Anharmonic zero-point energy of OCS

In dimensionless normal coordinates q ∈ ℝ⁴, without rotational and Coriolis terms, model OCS by H = Σωᵢ(pᵢ² + qᵢ²)/2 + V₃ + V₄ + 0.3Σqᵢ⁶, with pᵢ = −i∂ᵢ. In cm⁻¹, ω₁ = 2115 (C–O stretch), ω₂ = 880 (C–S stretch), ω₃ = 531 (bend) and ω₄ = 531 (bend), and

V₃ = −90q₁³ − 123q₁²q₂ + 47q₁q₂² + 106(q₁q₃² + q₁q₄²) − 34q₂³ + 42(q₂q₃² + q₂q₄²),
V₄ = 7.7q₁⁴ + 7.3q₁²q₂² − 31(q₁²q₃² + q₁²q₄²) + 1.6q₂⁴ − 5.1(q₂²q₃² + q₂²q₄²) + 4(q₃⁴ + q₄⁴) + 8q₃²q₄².

These are the leading terms, rounded, of a fit to B3LYP/def2-TZVPP gradients, and the sextic wall is added by hand. Bound the lowest eigenvalue E. All claims are about this model, not about experiment.

Bounds, including any figure marked "at least", are rounded outwards (lower ones down, upper ones up), and the threshold for t is rounded up. Widths and percentages come from the printed numbers.

The wall is needed. Without it, the potential along q = t(−1, 0, 1, 0) is 1323t² − 16t³ − 19.3t⁴, negative beyond t = 7.88, so a wave packet moved out there has arbitrarily low energy.

The harmonic ground state has energy 2028.5, plus ¾(7.7 + 1.6 + 8) + ¼(7.3 − 62 − 10.2 + 8) = −1.25 from V₄ and 2.25 from the wall. So E ≤ 2029.5. At second order, V₃'s mean slopes lower this by 5.5²/4230 + 70.5²/1760 = 2.8312, and its three-quantum states by 4.3910 (0.9574 from q₁³). The result, 2022.2778, is no bound.

For polynomials Wᵢ(q), ‖(∂ᵢ + Wᵢ)ψ‖² ≥ 0 says that pᵢ² ≥ ∂ᵢWᵢ − Wᵢ². So E ≥ L if the potential plus Σωᵢ(∂ᵢWᵢ − Wᵢ²)/2 − L is a sum of squares. A semidefinite program finds W and Gram matrices of sizes 16, 8, 8 and 3, which are then made exact and checked. The slack is the distance from L to the best upper bound, 2022.19, relative to the 7.31 by which the harmonic state lies above that.

terms in Wᵢ | coefficients | L | slack | time
linear | 8 | 1209.9 | 11100% | 100 ms
linear, and qᵢ², qᵢ³ | 14 | 1821.3 | 2750% | 100 ms
any quadratic (without qᵢ³) | 22 | 1737.6 | 3890% | 100 ms
cubic in qᵢ and one other mode | 42 | 2020.5 | 23% | 200 ms
any cubic | 48 | 2020.7 | 20% | 200 ms

Ritz's method gives E ≤ 2026.69 with up to 2 quanta (15 states), 2022.21 with up to 4 quanta (70 states) and 2022.19 with up to 6 quanta (210 states). Up to 14 quanta change none of these digits.

The last certificate's largest terms are

W₁ ≈ 0.9961q₁ − 0.0506q₁q₂ − 0.0423q₁² + 0.0341q₃² + 0.0341q₄²
W₂ ≈ 1.0028q₂ − 0.073 − 0.0384q₂² + 0.0221q₁q₂ + 0.021q₃²
W₃ ≈ 0.9967q₃ + 0.0655q₁q₃ + 0.0429q₂q₃ − 0.0252q₁²q₃ + 0.0061q₃³
W₄ ≈ 0.9967q₄ + 0.0655q₁q₄ + 0.0429q₂q₄ − 0.0252q₁²q₄ + 0.0061q₄³

To first order, −90q₁³ calls for 3·(−90)/6345 = −0.043 as the coefficient of q₁² in W₁; the optimum has −0.042. The dual program is a relaxation: it minimizes the energy over moments of q that obey just these inequalities. The next table gives the fall in L when one Wᵢ alone is kept linear, and uncertified moments for linear W / cubic W / the best Ritz state.

mode | loss | ⟨q⟩ | ⟨q²⟩ | ⟨q⁴⟩
1 (2115) | 280 | −0.128 / 0.002 / 0.002 | 0.933 / 0.508 / 0.507 | 23.98 / 0.79 / 0.77
2 (880) | 32 | 0.055 / 0.081 / 0.080 | 0.620 / 0.512 / 0.511 | 10.70 / 0.78 / 0.79
3 (531) | 1.2 | 0 | 1.056 / 0.503 / 0.501 | 29.45 / 0.78 / 0.75
4 (531) | 1.2 | 0 | 1.056 / 0.503 / 0.501 | 29.45 / 0.78 / 0.75

Of the first row's slack, the second row (one-mode terms) removes 75%, and the fourth (those and pairs of modes) 99.79%. For this model of OCS, 2020.7 ≤ E ≤ 2022.19, a width of 0.074% of E. The harmonic value 2028.5 is too high by at least 6.3, and the second-order one is too high by at least 0.087. With the wall raised from 0.3, the same methods give [2023.7, 2026.8] (width 3.1) at 0.9 and [2033.1, 2041.3] (width 8.2) at 3.

Gaps and ratios use the printed bounds unless stated. Intermediate decimals and uncertified values are each rounded from full precision. The final lower bound is the row 'any cubic', and needs its whole certificate, not just the terms printed.